Binary alloy on the AlB₂-type lattice, with V₁, V₂, V₃, W, ε_A and ε_B

The infinite AlB₂-type lattice consists of the integer points (x, y, z) with z even and x − y divisible by 3 (type A), or z odd and x − y not divisible by 3 (type B), with metric R² = 2x² + 2xy + 2y² + z². Each site has an occupation n = 0 or 1, and H = Σ V nᵢnⱼ + Σ W nᵢnⱼnₖ, counting each pair once, with couplings labelled by symmetry class. A solute atom also costs ε_A on type A and ε_B on type B. A solute atom has n = 1, and a host atom n = 0. W acts on every image of the triangle (0,0,0), (1,0,1), (0,1,1) (4 per site).

class | R² | example | pairs per site
1 | 2 | (1,0,1) to (0,1,1), B–B | 1
2 | 3 | (0,0,0) to (1,0,1), A–B | 4
3 | 4 | (1,0,−1) to (1,0,1), B–B | 2/3

Bound the least energy per site E₀ at each concentration θ from 0 to 1, for (V₁, V₂, V₃, W, ε_A, ε_B) = (12, 4, 3, 2, 10, 0), (10, 7, 4, 5, 6, 0) and (4, 2, 1, 1, 0, 3).

With spatial averages θ = ⟨n⟩, P = ⟨nᵢnⱼ⟩ and T = ⟨nᵢnⱼnₖ⟩, the energy per site is E = V₁P₁ + 4V₂P₂ + (2/3)V₃P₃ + 4WT + (1/3)ε_A θ_A + (2/3)ε_B θ_B. An inequality that holds in every state of a small cluster can be averaged over all the cluster's symmetry images. That makes it a linear constraint on these moments in any configuration, periodic or not. Below, a, b, c, … are the values on a cluster's sites, in order, and brackets give the classes of their pairs. Coexisting domains of two structures attain the chord between their points (θ, E). Kanamori's method proves a chord to be E₀ by writing E minus the chord as a sum of nonnegative terms. Overall θ = (θ_A + 2θ_B)/3.

For (12, 4, 3, 2, 10, 0), E = (10/3)θ_A + 12P₁ + 16P₂ + 2P₃ + 8T. A search of periodic cells suggests these structures, with moments (θ_A, θ_B, P₁, P₂, P₃, T):
I: the pure host; (0, 0, 0, 0, 0, 0); θ = 0, E = 0
II: solute atoms only where 4x − 4y + 3z ≡ 1, 11 mod 12 (6-site cell, space group P6₃/mmc); (0, 1/2, 0, 0, 0, 0); θ = 1/3, E = 0
III: host atoms only where 4x − 4y + 3z ≡ 1, 11 mod 12 (6-site cell, space group P6₃/mmc); (1, 1/2, 0, 1/2, 0, 0); θ = 2/3, E = 34/3
IV: the pure solute; (1, 1, 1, 1, 1, 1); θ = 1, E = 124/3

Chord I–II is exact, as E = (10/3)θ_A + 12P₁ + 16P₂ + 2P₃ + 8T ≥ 0.
On the pair a (1,0,1), b (0,1,1) [types BB; in class 1], L₁ = ⟨(1−a)(1−b)⟩ = 1 − 2θ_B + P₁ ≥ 0.
On the triangle a (0,0,0), b (1,0,1), c (0,1,1) [types ABB; bc in class 1; ab, ac in 2], the integer N = a+b+c has ⟨N⟩ = θ_A + 2θ_B and ⟨N²⟩ = θ_A + 2θ_B + 2P₁ + 4P₂, so (N−1)(N−2) ≥ 0 gives L₂ = 1 − θ_A − 2θ_B + P₁ + 2P₂ ≥ 0.
Chord II–III is exact, as E − (34θ − 34/3) = (10/3)L₁ + 8L₂ + (2/3)P₁ + 2P₃ + 8T ≥ 0.
On (0,0,0), (1,0,1) [types AB; in class 2], L₃ = ⟨(1−a)(1−b)⟩ = 1 − θ_A − θ_B + P₂ ≥ 0.
On (1,0,−1), (1,0,1) [types BB; in class 3], L₄ = ⟨(1−a)(1−b)⟩ = 1 − 2θ_B + P₃ ≥ 0.
On (0,0,0), (1,0,1), (0,1,1) [types ABB; ab, ac in class 2; abc in T], L₅ = ⟨a(1−b)(1−c)⟩ = θ_A − 2P₂ + T ≥ 0.
Chord III–IV is exact, as E − (90θ − 146/3) = 12L₁ + 32L₃ + 2L₄ + 8L₅ + (8/3)(1 − θ_A) ≥ 0.

The formation energies E − (124/3)θ are −124/9 (II) and −146/9 (III). A linear program at fixed θ also bounds E₀, starting from the range that the one-site moments leave each term alone (Fréchet's inequalities). At the θ of II and III these already give E₀ ≥ 0 and 34/3, which they attain. The L add nothing there.

For (10, 7, 4, 5, 6, 0), E = 2θ_A + 10P₁ + 28P₂ + (8/3)P₃ + 20T. The candidates are:
I: θ = 0, E = 0
II: θ = 1/3, E = 0
V: host atoms on type A and solute atoms on type B; (0, 1, 1, 0, 1, 0); θ = 2/3, E = 38/3
IV: θ = 1, E = 188/3

Chord I–II is exact, as E = 2θ_A + 10P₁ + 28P₂ + (8/3)P₃ + 20T ≥ 0.
On (1,0,−1), (0,0,0), (1,0,1) [types BAB; ab, bc in 2; ac in 3], (a+b+c−1)(a+b+c−2) ≥ 0 gives L₆ = 1 − θ_A − 2θ_B + 2P₂ + P₃ ≥ 0.
Chord II–V is exact, as E − (38θ − 38/3) = 10L₂ + 2L₄ + (2/3)L₆ + (20/3)P₂ + 20T ≥ 0.
Chord V–IV is exact, as E − (150θ − 262/3) = 10L₁ + 68L₃ + (8/3)L₄ + 20L₅ + (20/3)(1 − θ_B) ≥ 0.
The formation energies E − (188/3)θ are −188/9 (II) and −262/9 (V).

For (4, 2, 1, 1, 0, 3), E = 2θ_B + 4P₁ + 8P₂ + (2/3)P₃ + 4T. The candidates are:
I: θ = 0, E = 0
VI: solute atoms on type A and host atoms on type B; (1, 0, 0, 0, 0, 0); θ = 1/3, E = 0
III: θ = 2/3, E = 5
IV: θ = 1, E = 56/3

Chord I–VI is exact, as E = 2θ_B + 4P₁ + 8P₂ + (2/3)P₃ + 4T ≥ 0.
Chord VI–III is exact, as E − (15θ − 5) = 3L₂ + 2L₃ + P₁ + (2/3)P₃ + 4T ≥ 0.
Chord III–IV is exact, as E − (41θ − 67/3) = 4L₁ + 16L₃ + (2/3)L₄ + 4L₅ + (5/3)(1 − θ_A) ≥ 0.
The formation energies E − (56/3)θ are −56/9 (VI) and −67/9 (III).

The searches whose results were kept took 0.9 s.